The order of the low levels of HeH₅⁵⁺ (triangle with its midpoints, R = 2 bohr)

Two electrons move in the continuum around fixed nuclei: H(1), H(2) and H(3) form an equilateral triangle of side 2R, and He, H(4) and H(5) are the midpoints of the sides opposite them, in that order, where R = 2. In atomic units Ĥ = h₁ + h₂ + 1/r₁₂, with h = −∇²/2 − 1/r_H(1) − 1/r_H(2) − 1/r_H(3) − 2/r_He − 1/r_H(4) − 1/r_H(5). Energies omit the nuclear repulsion, 5·1/2 + 4·2/2 + 2·1/3.464 + 2/3.464 + 3·1/4 ≈ 8.405. The point group is C2v, with H(1) at (0, 0, 2.47), H(2) at (0, 2.00, −0.99), He at (0, 0, −0.99) and H(4) at (0, −1.00, 0.74) and the others placed by symmetry. Levels are numbered 1¹A₁, 2¹A₁, … in each sector. How much of their order can be proved?

Bounds are rounded outwards (lower ones down, upper ones up). Gaps come from the printed numbers.

The states of h below −1.25 are counted by the eigenvalues above 1 of its Birman–Schwinger kernel. Expanding that in 1710 Sturmians, with a bound on the rest, shows that eigenvalue number 24 is at most 0.967, so there are only 23: 10×a₁ + 6×b₂ + 5×b₁ + 2×a₂. Gaussian orbitals |i⟩ approximate those, and b₁ + a₂ + 4×a₁ + 2×b₂ more allow for correlation. Bounds on their residuals prove h ≥ Σ eᵢ|i⟩⟨i| − 1.25(1 − P), where P projects on all 31. These are the main ones used below, with their radius about the centre of charge, their mean inverse distance from each kind of centre (which shows where they sit) and their e:

orbital | √⟨r²⟩ | ⟨1/r_H(1)⟩ | ⟨1/r_H(2)⟩ | ⟨1/r_He⟩ | ⟨1/r_H(4)⟩ | e
1a₁ | 1.23 | 0.31 | 0.50 | 1.91 | 0.55 | −4.338
2a₁ | 1.57 | 0.56 | 0.39 | 0.72 | 0.88 | −3.264
1b₂ | 1.83 | 0.35 | 0.60 | 0.60 | 0.69 | −3.034
3a₁ | 2.33 | 0.39 | 0.71 | 0.61 | 0.45 | −2.553
1b₁ | 1.9 | 0.34 | 0.41 | 0.65 | 0.51 | −2.478
2b₂ | 2.2 | 0.39 | 0.55 | 0.50 | 0.70 | −2.388
4a₁ | 2.4 | 0.89 | 0.36 | 0.49 | 0.52 | −2.368

Without repulsion a configuration has its bare energy, the sum of its e. A state with an electron outside P is only known to lie above −4.338 − 1.25 = −5.588, a ceiling on every bound from these orbitals. Bazley's projection restores part of the repulsion: by Cauchy–Schwarz, 1/r₁₂ is at least the operator that is (Q r₁₂ Q)⁻¹ on a set Q of configurations and 0 elsewhere, so that replacement lowers every level. Here Q holds all 961 products, and the true Ĥ in the same space gives upper bounds (57 s). Each gap is relative to the level's distance below the one-electron ion at −4.336.

level | leading configuration (uncertified) | its bare energy | lower | upper | gap
1¹A₁ | (1a₁)² 88% | −4.338 − 4.338 = −8.676 | −7.722 | −7.649 | 2.2%
1³A₁ | 1a₁ 2a₁ 98% | −4.338 − 3.264 = −7.602 | −7.114 | −7.103 | 0.40%
2¹A₁ | 1a₁ 2a₁ 81% | −4.338 − 3.264 = −7.602 | −6.964 | −6.915 | 1.9%
1³B₂ | 1a₁ 1b₂ 98% | −4.338 − 3.034 = −7.372 | −6.865 | −6.851 | 0.56%
1¹B₂ | 1a₁ 1b₂ 95% | −4.338 − 3.034 = −7.372 | −6.791 | −6.764 | 1.1%
2³A₁ | 1a₁ 3a₁ 92% | −4.338 − 2.553 = −6.891 | −6.443 | −6.425 | 0.86%
3¹A₁ | 1a₁ 3a₁ 81% | −4.338 − 2.553 = −6.891 | −6.382 | −6.333 | 2.5%
1³B₁ | 1a₁ 1b₁ 96% | −4.338 − 2.478 = −6.816 | −6.303 | −6.281 | 1.1%
3³A₁ | 1a₁ 4a₁ 89% | −4.338 − 2.368 = −6.706 | −6.294 | −6.274 | 1.0%
2³B₂ | 1a₁ 2b₂ 98% | −4.338 − 2.388 = −6.726 | −6.273 | −6.253 | 1.0%
2¹B₂ | 1a₁ 2b₂ 94% | −4.338 − 2.388 = −6.726 | −6.261 | −6.237 | 1.3%
4¹A₁ | 1a₁ 4a₁ 84% | −4.338 − 2.368 = −6.706 | −6.254 | −6.218 | 1.9%
1¹B₁ | 1a₁ 1b₁ 90% | −4.338 − 2.478 = −6.816 | −6.247 | −6.209 | 2.0%
5¹A₁ | (2a₁)² 88% | −3.264 − 3.264 = −6.528 | −5.928 | −5.897 | 2.0%
3³B₂ | 2a₁ 1b₂ 97% | −3.264 − 3.034 = −6.298 | −5.861 | −5.851 | 0.66%

The same calculation puts every other level at −5.823 or above, so exactly 8·1 + 7·3 = 29 states lie lower, counting each level's spin and spatial degeneracy. The proved order is 1¹A₁ < 1³A₁ < 2¹A₁ < 1³B₂ < 1¹B₂ < 2³A₁ < 3¹A₁ < {1³B₁, 3³A₁} < {2³B₂, 2¹B₂, 4¹A₁, 1¹B₁} < 5¹A₁ < 3³B₂, with chains of overlapping enclosures in braces. Within braces, 2³B₂ lies below 1¹B₁. Repulsion puts 3³A₁ below 1¹B₁, although 1a₁ 4a₁ starts 0.110 above 1a₁ 1b₁.

Separate Temple–Lehmann bounds with correlated Gaussians narrow 1¹A₁ to [−7.65907, −7.65801], 1³A₁ to [−7.10573, −7.10414] and 1³B₂ to [−6.85499, −6.85296].

Where one configuration makes up at least half of both a triplet and a singlet of the same symmetry, the best of these enclosures test Hund's rule. The means are those of the pure configuration in each spin:

configuration | levels | ⟨r₁₂⟩ | ⟨1/r₁₂⟩ | singlet − triplet | lower level
1a₁ 2a₁ | 1³A₁, 2¹A₁ | 2.20, 1.93 | 0.517, 0.723 | [0.14014, 0.19073] | triplet
1a₁ 1b₂ | 1³B₂, 1¹B₂ | 2.12, 1.88 | 0.539, 0.663 | [0.06196, 0.09099] | triplet
1a₁ 3a₁ | 2³A₁, 3¹A₁ | 2.35, 2.30 | 0.483, 0.576 | [0.043, 0.110] | triplet
1a₁ 1b₁ | 1³B₁, 1¹B₁ | 2.07, 1.87 | 0.565, 0.686 | [0.034, 0.094] | triplet
1a₁ 4a₁ | 3³A₁, 4¹A₁ | 2.79, 2.70 | 0.441, 0.519 | [0.020, 0.076] | triplet
1a₁ 2b₂ | 2³B₂, 2¹B₂ | 2.34, 2.30 | 0.485, 0.525 | [−0.008, 0.036] | undecided